Free energy of the two-species Widom–Rowlinson gas on the pyrochlore lattice

The infinite pyrochlore lattice has sites A, B, C and D in each cell (x,y,z). The bonds are A–B, A–B(−1,0,0), A–C, A–C(0,−1,0), A–D, A–D(0,0,−1), B–C, B–C(1,−1,0), B–D, B–D(1,0,−1), C–D, C–D(0,1,−1) and their translates, where a bare letter means cell 0. Each site is empty (0, with n = 0) or holds a particle a or b (n = 1). cᵢⱼ is 1 for two particles of different species and otherwise 0. The Boltzmann weight has a factor (1 − cᵢⱼ) for each bond and (2/3)^nᵢ for each site. Z sums these weights on a box of N sites with free boundaries. Bound p = lim (ln Z)/N, which is −βf per site.

Bounds are rounded outwards (lower ones down, upper ones up). Gaps and percentages come from the printed numbers.

Give the states 0, a, b independent probabilities (3/5, 2/5, 0) on every site, which breaks no exclusion. By Gibbs–Bogoliubov, p is at least any state's entropy plus its mean log weight, here 0.6730 + (2/5) ln(2/3), so p ≥ 0.5108.

Order the sites by z, then y, then x, then letter, and write the weight as a product of one factor W per site, which depends on that site and on a few earlier ones, its shield. Summing over the last site turns its W into a number R(shield), and so on backwards, so each site multiplies Z by between min R and max R. Moving a positive factor from some sites in one W to their translates in another leaves p unchanged, and can make R more even. Each site is numbered 0, and its shield 1, 2, … is the first k of its list.
A: B(−1,0,0), C(0,−1,0), D(0,0,−1), D(0,1,−1), C(1,−1,0), D(1,0,−1), D(1,1,−1), D(−1,0,0), D(1,−1,0)
B: A, C(1,−1,0), D(1,0,−1), D(0,1,−1), D(1,1,−1), C(2,−1,0), D(2,0,−1), D(1,−1,0), D(−1,0,0)
C: B, A, D(0,1,−1), D(0,2,−1), D(−1,2,−1), D(1,1,−1), C(−1,0,0), D(−1,1,−1), D(−1,0,0)
D: C, B, A, D(−1,0,0), D(1,−1,0), D(0,−1,0), D(1,1,−1), D(2,−1,0), D(0,1,−1)
Shield states are listed up to permuting the species. States that break an exclusion within the shield cannot occur, and are left out.

With nothing moved, only the sites that interact with site 0 matter.
A: With the exclusion already obeyed on 1–2, 1–3 and 2–3, W = (1 − c₀₁)(1 − c₀₂)(1 − c₀₃) · (2/3)^n₀, so R(000) = 1 + 2×2/3 = 7/3, and otherwise R = 5/3.
B: With the exclusion already obeyed on 2–3, W = (1 − c₀₁)(1 − c₀₂)(1 − c₀₃) · (2/3)^n₀, so R(000) = 1 + 2×2/3 = 7/3, R(a0b) = R(ab0) = R(abb) = 1, and otherwise R = 5/3.
C: With the exclusion already obeyed on 1–2, W = (1 − c₀₁)(1 − c₀₂)(1 − c₀₃) · (2/3)^n₀, so R(000) = 1 + 2×2/3 = 7/3, R(0ab) = R(a0b) = R(aab) = 1, and otherwise R = 5/3.
D: With the exclusion already obeyed on 1–2, 1–3 and 2–3, W = (1 − c₀₁)(1 − c₀₂)(1 − c₀₃) · (2/3)^n₀, so R(000) = 1 + 2×2/3 = 7/3, and otherwise R = 5/3.
Hence 5/3 × 1 × 1 × 5/3 ≤ e^(4p) ≤ 7/3 × 7/3 × 7/3 × 7/3, and 0.255 ≤ p ≤ 0.848.

At k = 3, move factors from 1 of A to 0 of B; 2 of A to 0 of C; 3 of A to 0 of D; 2 of B to 0 of C; 3 of B to 0 of D; 3 of C to 0 of D and 2,3 of B to 0,3 of C.
A: With the exclusion already obeyed on 1–2, 1–3 and 2–3, W = (1 − c₀₁)(1 − c₀₂)(1 − c₀₃) · (2/3)^n₀ · (7/6)^(n₁ + n₂ + n₃), so R(000) = 1 + 2×2/3 = 7/3, R(00a) = R(0a0) = R(a00) = 7/6 + 7/9 = 35/18, R(0aa) = R(a0a) = R(aa0) = 49/36 + 49/54 = 245/108, R(aaa) = 343/216 + 343/324 = 1715/648.
B: With the exclusion already obeyed on 2–3, W = (1 − c₀₁)(1 − c₀₂)(1 − c₀₃) · (2/3)^(n₀ − n₂ + n₂n₃ − n₃) · (6/7)^n₀, so R(000) = 1 + 2×4/7 = 15/7, R(a00) = 1 + 4/7 = 11/7, R(a0b) = R(ab0) = R(abb) = 3/2, and otherwise R = 33/14.
C: With the exclusion already obeyed on 1–2, W = (1 − c₀₁)(1 − c₀₂)(1 − c₀₃) · (2/3)^(2n₀ − n₀n₃) · (6/7)^n₀ · (4/3)^n₃, so R(000) = 1 + 2×8/21 = 37/21, R(0a0) = R(a00) = R(aa0) = 1 + 8/21 = 29/21, R(0ab) = R(a0b) = R(aab) = 4/3, and otherwise R = 44/21.
D: With the exclusion already obeyed on 1–2, 1–3 and 2–3, W = (1 − c₀₁)(1 − c₀₂)(1 − c₀₃) · (2/3)^(2n₀) · (6/7)^n₀ · (3/4)^n₀, so R(000) = 1 + 2×2/7 = 11/7, and otherwise R = 9/7.
Hence 35/18 × 3/2 × 4/3 × 9/7 ≤ e^(4p) ≤ 1715/648 × 33/14 × 44/21 × 11/7, and 0.402 ≤ p ≤ 0.756.

Next, arbitrary moved factors are optimized for each side separately, the lower one by a local search. The upper bound is then the Markov entropy decomposition, which replaces the entropy per site by that of a site given its shield. Gaps are relative to Δ ≈ 0.559, the midpoint of the best bounds.
k | shield states | p ≥ | p ≤ | gap/Δ | time
3 | 38 | 0.526 | 0.600 | 13% | 0.2 s
4 | 110 | 0.533 | 0.589 | 10% | 0.2 s
5 | 326 | 0.537 | 0.586 | 8.8% | 0.4 s
6 | 929 | 0.544 | 0.575 | 5.5% | 1 s
7 | 2,594 | 0.547 | 0.572 | 4.5% | 5 s
8 | 6,581 | 0.550 | 0.570 | 3.6% | 13 s
9 | 16,967 | 0.550 | 0.568 | 3.2% | 22 s

The Bethe approximation, 0.5411, lies 1.6% of Δ below the best lower bound. At k = 5, the upper bound is 0.848 with nothing moved, 0.694 with one-site factors, 0.600 with pairs and 0.586 with triples, as with all factors.

The local distribution that attains the k = 9 upper bound has, uncertified, ⟨nᵢ⟩ = 0.355, against 0.400 in the product state. With the weight (2/3)^(nᵢ) changed to w^(nᵢ), the bounds on p are these.
w | product state ≥ | k = 5 ≥ | k = 5 ≤
1/3 | 0.287 | 0.352 | 0.373
1/2 | 0.405 | 0.452 | 0.488
3/5 | 0.470 | 0.505 | 0.549
2/3 | 0.510 | 0.537 | 0.586
3/4 | 0.559 | 0.575 | 0.631
4/5 | 0.587 | 0.600 | 0.656
7/8 | 0.628 | 0.635 | 0.694